Proving the ground-state spin of a seven-site cluster with nine bonds as the repulsion varies

The seven sites have one orbital each, and the nine bonds are 1–2–3–4–5–6, 1–6, 1–7, 2–7 and 4–7. The Hamiltonian is H = −t Σ hᵢⱼ + U Σ nᵢ↑nᵢ↓, where hᵢⱼ = Σσ (c†ᵢσ cⱼσ + h.c.) hops along a bond. Here t = 1, so energies are in units of t.

E(S) is the finite model's lowest energy with four electrons and total spin S. Which spin is lowest at each point of 0.25 ≤ U ≤ 1.5?

Lower bounds are rounded down, intervals where the spin is proved are rounded inwards, and those that contain a crossing outwards. Percentages come from the printed intervals.

The one-electron levels are −2.687, −1.141, −1, 0, 1, 1.640 and 2.188, so four free electrons close a shell below a gap of 0.141. Values on a grid prove nothing in between, but each E is a minimum of functions linear in U, and so is concave. It therefore lies above the chord through any two lower bounds, between their points, and below the straight line ⟨H(U)⟩ of any one trial state, whose slope is that state's number of doubly occupied sites. The lower bounds below come from verified Cholesky factorizations (the numbers of multiplets are 196 for S = 0 and 210 for S = 1; 0.2 s in all), and the lines from the lowest state at each point, rounded upwards.

U | E(0) ≥ | line above E(0) | E(1) ≥ | line above E(1) | other spins ≥
0.25 | −7.4960 | −7.6494 + 0.6141U | −7.4164 | −7.5125 + 0.3851U | −4.8281
0.65 | −7.2661 | −7.6153 + 0.5375U | −7.2689 | −7.4981 + 0.3528U | −4.8281
0.8 | −7.1874 | −7.5965 + 0.5115U | −7.2169 | −7.4897 + 0.3412U | −4.8281
1.5 | −6.8673 | −7.4778 + 0.4071U | −6.9960 | −7.4323 + 0.2909U | −4.8281

The lines above E(1) from U = 0.8 and 1.5 meet at U ≈ 1.1412, at a height of −7.1003. The nearest rival chord, under E(0), is at −7.0314 there and clears both ends too, so S = 1 on that whole interval. Between U = 0.25 and 0.65, the chord under E(1) minus the line −7.6494 + 0.6141U above E(0) goes from 0.079475 to −0.018665, which gives S = 0 from 0.25 up to 0.573. Between U = 0.65 and 0.25, the chord under E(0) minus the line −7.4981 + 0.3528U above E(1) goes from 0.00268 to −0.0861, which gives S = 1 from 0.65 down to 0.638. The points were chosen one at a time, each near the middle of a long stretch that was still open. Using every interval's chords and the lines from its two ends, they decide this much:

point added | proved | share of the range left open
0.25 and 1.5 | S = 0 on (0.25, 0.53); S = 1 on (0.9, 1.5) | 30%
0.8 | S = 0 on (0.25, 0.6); S = 1 on (0.67, 1.5) | 5.6%
0.65 | S = 0 on (0.25, 0.632); S = 1 on (0.638, 1.5) | 0.48%

The singlet and the triplet cross somewhere in 0.632 ≤ U ≤ 0.638. At U = 0.65 their lines' slopes are 0.5375 and 0.3528, so raising U favours the triplet.